H₇⁶⁺ as a centred hexagon: a two-sided bound from Temple's inequality, with the next level bounded by Sturmians

An electron moves around these fixed nuclei, with positions (x, y, z) in bohr:
  1: charge 1 at (0, 0, 0)
  2: charge 1 at (1.6, 0, 0)
  3: charge 1 at (0.8, 1.39, 0)
  4: charge 1 at (−0.8, 1.39, 0)
  5: charge 1 at (−1.6, 0, 0)
  6: charge 1 at (−0.8, −1.39, 0)
  7: charge 1 at (0.8, −1.39, 0)
E is the ground-state energy. In atomic units, without the constant repulsion between the nuclei, H = −∇²/2 + V, where V is the sum over the nuclei of −(charge)/(distance from the nucleus). Write Δ for ∇².
A variational calculation with many Gaussians gives E ≈ −4.1741 (computed). It guides the search, but the proof does not rely on it. The task is to bound E from both sides, without a basis set. Proved bounds are rounded outwards at each step, and the window comes from the printed bounds.

Let E₁ be the next level among states that are even in x, y and z, as the lowest one is. On these states (H − E)(H − E₁) ≥ 0, as no level lies between. For a trial state with mean ⟨H⟩ < E₁ and variance σ² = ⟨H²⟩ − ⟨H⟩², that gives
  ⟨H⟩ − σ²/(E₁ − ⟨H⟩) ≤ E ≤ ⟨H⟩ (Temple's inequality).
E₁ may be replaced by a proved lower bound that is still above ⟨H⟩, but not by a variational estimate, which is too high. So first bound E₁ from below.

Let T = (k² − ∇²)/2. By the Birman–Schwinger principle, H has as many levels below −k²/2 as −kT⁻¹V has eigenvalues above k. For one nucleus of charge Z, that operator's eigenvalues are Z/n, and its eigenfunctions are the Sturmians of shell n, which are hydrogen-like orbitals that all have the exponent k. Keep the shells n ≤ N on each nucleus, and raise its other eigenvalues to Z/(N + 1). In the inner product ⟨f|T|g⟩, that gives
  −kT⁻¹V ≤ C + F,
where the number C is the sum of Z/(N + 1) over the nuclei, and F is the sum of Z(1/n − 1/(N + 1)) times the projection on each shell that is kept. F has finite rank, so its eigenvalues are those of a small matrix of the Sturmians' overlaps. These are polynomials times exponentials, such as (1 + kR) exp(−kR) for two 1s Sturmians a distance R apart. If C plus F's second largest eigenvalue on these states is at most k, then E₁ ≥ −k²/2. Each step tries one more shell on each group of nuclei, up to N = 3, and keeps the best if it gains enough. Here are the smallest such k, rounded up, as shells are added, where N is listed for the groups of nuclei {1} and {2, 3, 4, 5, 6, 7}:
  N | size of the matrix | C | k | F's two largest eigenvalues | −k²/2, rounded down
  1, 1 | 3 | 3.500 | 4 | 0.522, 0.494 | −8.00
  2, 1 | 4 | 3.333 | 3.85 | 0.670, 0.516 | −7.42
  1, 2 | 8 | 2.500 | 3.16 | 0.763, 0.652 | −5.00 (kept)
  2, 2 | 9 | 2.333 | 2.99 | 0.868, 0.649 | −4.48
  1, 3 | 18 | 2.000 | 2.78 | 1.099, 0.772 | −3.87 (kept)
  2, 3 | 19 | 1.833 | 2.61 | 1.314, 0.776 | −3.41 (kept)
  3, 3 | 22 | 1.750 | 2.56 | 1.426, 0.810 | −3.28 (kept)
At k = 2.56, the condition was verified in interval arithmetic, which proves E₁ ≥ −3.28.

Terms that are alike share a coefficient, and are written as sums:
  Σ is over all the nuclei
  Σ_A is over nucleus 1
  Σ_B is over nuclei 2, 3, 4, 5, 6 and 7
  Σ_K is over the pairs (1, 2), (1, 3), (1, 4), (1, 5), (1, 6) and (1, 7), 1.6 apart
  Σ_L is over the pairs (2, 3), (2, 7), (3, 4), (4, 5), (5, 6) and (6, 7), 1.6 apart
  Σ_T is over the triples (1, 2, 3), (1, 2, 7), (1, 3, 4), (1, 4, 5), (1, 5, 6) and (1, 6, 7)
Inside a sum, a, b and d are the electron's distances from the first, second and third nucleus. So |∇a| = 1 and Δa = 2/a, and c = ∇a·∇b is the cosine of the angle between the directions to the two nuclei. Also r² = x² + y² + z².

Now take ψ = P, with P a combination of Slater-like functions, so that Hψ = VP − ΔP/2. The variance is the mean square of Hψ/ψ − ⟨H⟩, the deviation of the local energy. The tables of regions show where that is large, but do not steer the search. Each round scans a fixed list of functions, with exponents and constants sized from the variational calculation, skipping any that are nearly combinations of those in use. Of the candidates that do not raise ⟨H⟩ too far, it keeps the one that gives the least σ². The others shown are sampled afterwards, favouring a low σ² or ⟨H⟩ but leaving out near-ties with the one kept. These rounds are only computed, and the last state is then treated rigorously.

Using the computed E, draw an exponent at random near 0.9√(−2E), and round it. Start with equal orbitals on all the nuclei, P = Σ(exp(−2.8a)).
Then ⟨H⟩ ≈ −3.100 and σ² ≈ 18. As ⟨H⟩ is above −3.28, this gives no lower bound yet.

Round 1. The variance comes from these regions:
  region | probability | share of σ² | mean deviation there
  within 0.5 of nucleus 1 | 7% | 11% | 1
  within 0.5 of nucleus 2, 3, 4, 5, 6 or 7 | 37% | 76% | 3
  elsewhere | 56% | 13% | −1.9
Some of the candidates have these Laplacians:
  f = Σ_B(a² exp(−2.8a)), Δf = Σ_B((6 − 16.8a + 7.84a²) exp(−2.8a)).
  f = Σ_K((a + b) exp(−1.4a − 1.4b)), Δf = Σ_K((2/a − 2.8(a + b)/a + 2/b − 2.8(a + b)/b − 5.6(1 + c) + 3.92(1 + c)(a + b)) exp(−1.4a − 1.4b)).
  f = Σ_A(a exp(−4a)), Δf = Σ_A((2/a − 16 + 16a) exp(−4a)).
  f = Σ_K(exp(−1.4a − 1.4b)/(a + b)), Δf = Σ_K((−2.8/(a(a + b)) − 2.8/(b(a + b)) + 3.92(1 + c)/(a + b) − 2/(a(a + b)²) − 2/(b(a + b)²) + 5.6(1 + c)/(a + b)² + 4(1 + c)/(a + b)³) exp(−1.4a − 1.4b)).
With the coefficients that minimize σ² for each of the 81 candidates, the results include:
  function | its coefficient | ⟨H⟩ | σ²
  Σ_B(a² exp(−2.8a)) | 4.6 | −3.7952 | 0.908
  Σ_T((a + b + d) exp(−0.94a − 0.94b − 0.94d)) | 7.8 | −4.1586 | 0.0429
  Σ_K((a + b) exp(−1.4a − 1.4b)) | 11 | −4.1724 | 0.0117
  Σ_A(a exp(−4a)) | 4.5 | −3.4847 | 12.7
  Σ_K(exp(−1.4a − 1.4b)/(a + b)) | −33 | −3.7991 | 3.05
Keep Σ_K((a + b) exp(−1.4a − 1.4b)). Rounded, P = Σ(exp(−2.8a)) + 11 Σ_K((a + b) exp(−1.4a − 1.4b)).
Then ⟨H⟩ ≈ −4.172 and σ² ≈ 0.012. Temple's correction is about 0.012/0.89 ≈ 0.013.

Round 2. The variance comes from these regions:
  region | probability | share of σ² | mean deviation there
  within 0.5 of nucleus 1 | 12% | 16% | 0.03
  within 0.5 of nucleus 2, 3, 4, 5, 6 or 7 | 8% | 44% | −0.14
  elsewhere | 80% | 40% | 0.01
Some of the candidates have these Laplacians:
  f = Σ_A(a exp(−10a)), Δf = Σ_A((2/a − 40 + 100a) exp(−10a)).
  f = Σ_K((b² − a²) exp(−4b)), Δf = Σ_K((8a²/b − 24b − 16a² + 16ac + 16b²) exp(−4b)).
  f = Σ_B(exp(−2.8a)/(3 + a)), Δf = Σ_B((−5.6/(a(3 + a)) + 7.84/(3 + a) − 2/(a(3 + a)²) + 5.6/(3 + a)² + 2/(3 + a)³) exp(−2.8a)).
With the coefficients that minimize σ² for each of the 80 candidates, the results include:
  function | its coefficient | ⟨H⟩ | σ²
  Σ_T(exp(−0.94a − 0.94b − 0.94d)) | 7.4 | −4.17362 | 0.00390
  Σ_A(a exp(−10a)) | −0.61 | −4.17235 | 0.0115
  Σ_K((b² − a²) exp(−4b)) | 0.11 | −4.17299 | 0.00576
  Σ_B(exp(−2.8a)/(3 + a)) | −0.77 | −4.17220 | 0.0101
Keep Σ_T(exp(−0.94a − 0.94b − 0.94d)). Rounded, P = Σ(exp(−2.8a)) + 10 Σ_K((a + b) exp(−1.4a − 1.4b)) + 7 Σ_T(exp(−0.94a − 0.94b − 0.94d)).
Then ⟨H⟩ ≈ −4.1736 and σ² ≈ 0.0039. Temple's correction is about 0.0039/0.89 ≈ 0.0044.

Round 3. The variance comes from these regions:
  region | probability | share of σ² | mean deviation there
  within 0.5 of nucleus 1 | 11% | 27% | within ±0.005
  within 0.5 of nucleus 2, 3, 4, 5, 6 or 7 | 9% | 41% | −0.06
  elsewhere | 80% | 32% | 0.007
Some of the candidates have these Laplacians:
  f = Σ_L(ab exp(−2a − 2b)), Δf = Σ_L((2a/b + 2b/a − 8a − 8b + 2c + 8ab − 4ac − 4bc + 8abc) exp(−2a − 2b)).
  f = Σ_L((a + b) exp(−1.4a − 1.4b)), Δf = Σ_L((2/a − 2.8(a + b)/a + 2/b − 2.8(a + b)/b − 5.6(1 + c) + 3.92(1 + c)(a + b)) exp(−1.4a − 1.4b)).
  f = Σ_L((a² − b²) exp(−4a) + (b² − a²) exp(−4b)), Δf = Σ_L((−24a + 8b²/a + 16a² − 16b² + 16bc) exp(−4a) + (8a²/b − 24b − 16a² + 16ac + 16b²) exp(−4b)).
  f = Σ_L((a − b) exp(−2.8a) + (b − a) exp(−2.8b)), Δf = Σ_L((2/a − 2/b − 11.2 + 5.6b/a + 7.84a − 7.84b + 5.6c) exp(−2.8a) + (−2/a + 2/b − 11.2 + 5.6a/b − 7.84a + 7.84b + 5.6c) exp(−2.8b)).
With the coefficients that minimize σ² for each of the 79 candidates, the results include:
  function | its coefficient | ⟨H⟩ | σ²
  Σ_L(ab exp(−2a − 2b)) | 3.2 | −4.17385 | 0.00263
  Σ_L((a + b) exp(−1.4a − 1.4b)) | 0.43 | −4.17390 | 0.00354
  Σ_L((a² − b²) exp(−4a) + (b² − a²) exp(−4b)) | 0.049 | −4.17381 | 0.00108
  Σ_L((a − b) exp(−2.8a) + (b − a) exp(−2.8b)) | 0.090 | −4.17369 | 0.00157
  Σ_K((b² − a²) exp(−4b)) | 0.093 | −4.17381 | 9.66×10⁻⁴
Keep Σ_K((b² − a²) exp(−4b)). Rounded, P = Σ(exp(−2.8a)) + 7.3 Σ_K((a + b) exp(−1.4a − 1.4b)) + 4 Σ_T(exp(−0.94a − 0.94b − 0.94d)) + 0.093 Σ_K((b² − a²) exp(−4b)).
Then ⟨H⟩ ≈ −4.1738 and σ² ≈ 9.8×10⁻⁴. Temple's correction is about 9.8×10⁻⁴/0.89 ≈ 0.0011.

Round 4. The variance comes from these regions:
  region | probability | share of σ² | mean deviation there
  within 0.5 of nucleus 1 | 12% | 17% | 0.036
  within 0.5 of nucleus 2, 3, 4, 5, 6 or 7 | 9% | 18% | −0.028
  in between | 79% | 64% | −0.002
  over 2 from every nucleus | under 0.5% | 1% | −0.06
Some of the candidates have these Laplacians:
  f = Σ_B(exp(−2.8a)/(1 + a)), Δf = Σ_B((−5.6/(a(1 + a)) + 7.84/(1 + a) − 2/(a(1 + a)²) + 5.6/(1 + a)² + 2/(1 + a)³) exp(−2.8a)).
  f = z² exp(−2.8√(1 + r²))/(1 + r²), Δf = (2/(1 + r²) − 19.6z²/((1 + r²)√(1 + r²)) − 14z²/(1 + r²)² + 7.84r²z²/(1 + r²)² + 14r²z²/((1 + r²)²√(1 + r²)) + 8r²z²/(1 + r²)³) exp(−2.8√(1 + r²)).
  f = Σ_B(a² exp(−10a)), Δf = Σ_B((6 − 60a + 100a²) exp(−10a)).
  f = Σ_K((a + b)² exp(−1.4a − 1.4b)), Δf = Σ_K((4(a + b)/a − 2.8(a + b)²/a + 4(a + b)/b − 2.8(a + b)²/b + 4(1 + c) − 11.2(1 + c)(a + b) + 3.92(1 + c)(a + b)²) exp(−1.4a − 1.4b)).
With the coefficients that minimize σ² for each of the 78 candidates, the results include:
  function | its coefficient | ⟨H⟩ | σ²
  Σ_T(abd exp(−0.94a − 0.94b − 0.94d)) | 0.22 | −4.17402 | 5.81×10⁻⁴
  Σ_B(exp(−2.8a)/(1 + a)) | no gain (meaning under about 1%)
  z² exp(−2.8√(1 + r²))/(1 + r²) | 3.0 | −4.17382 | 8.70×10⁻⁴
  Σ_B(a² exp(−10a)) | no gain
  Σ_K((a + b)² exp(−1.4a − 1.4b)) | 0.18 | −4.17405 | 5.06×10⁻⁴
Keep Σ_K((a + b)² exp(−1.4a − 1.4b)). Rounded, P = Σ(exp(−2.8a)) + 6 Σ_K((a + b) exp(−1.4a − 1.4b)) + 4.6 Σ_T(exp(−0.94a − 0.94b − 0.94d)) + 0.1 Σ_K((b² − a²) exp(−4b)) + 0.2 Σ_K((a + b)² exp(−1.4a − 1.4b)).
Then ⟨H⟩ ≈ −4.17404 and σ² ≈ 5.2×10⁻⁴. Temple's correction is about 5.2×10⁻⁴/0.89 ≈ 5.8×10⁻⁴.
One more round finds a smaller σ², but it is below the search's preset floor on σ², so that state is not kept, and the search stops.

For the last state kept, integration with interval arithmetic on boxes, with separate bounds at the nuclei and far away, gives −4.174090 ≤ ⟨H⟩ ≤ −4.173995 and σ² ≤ 5.21×10⁻⁴. Temple's correction is at most 5.21×10⁻⁴/0.893 ≤ 5.84×10⁻⁴, which proves −4.174674 ≤ E ≤ −4.173995, a window of 6.8×10⁻⁴.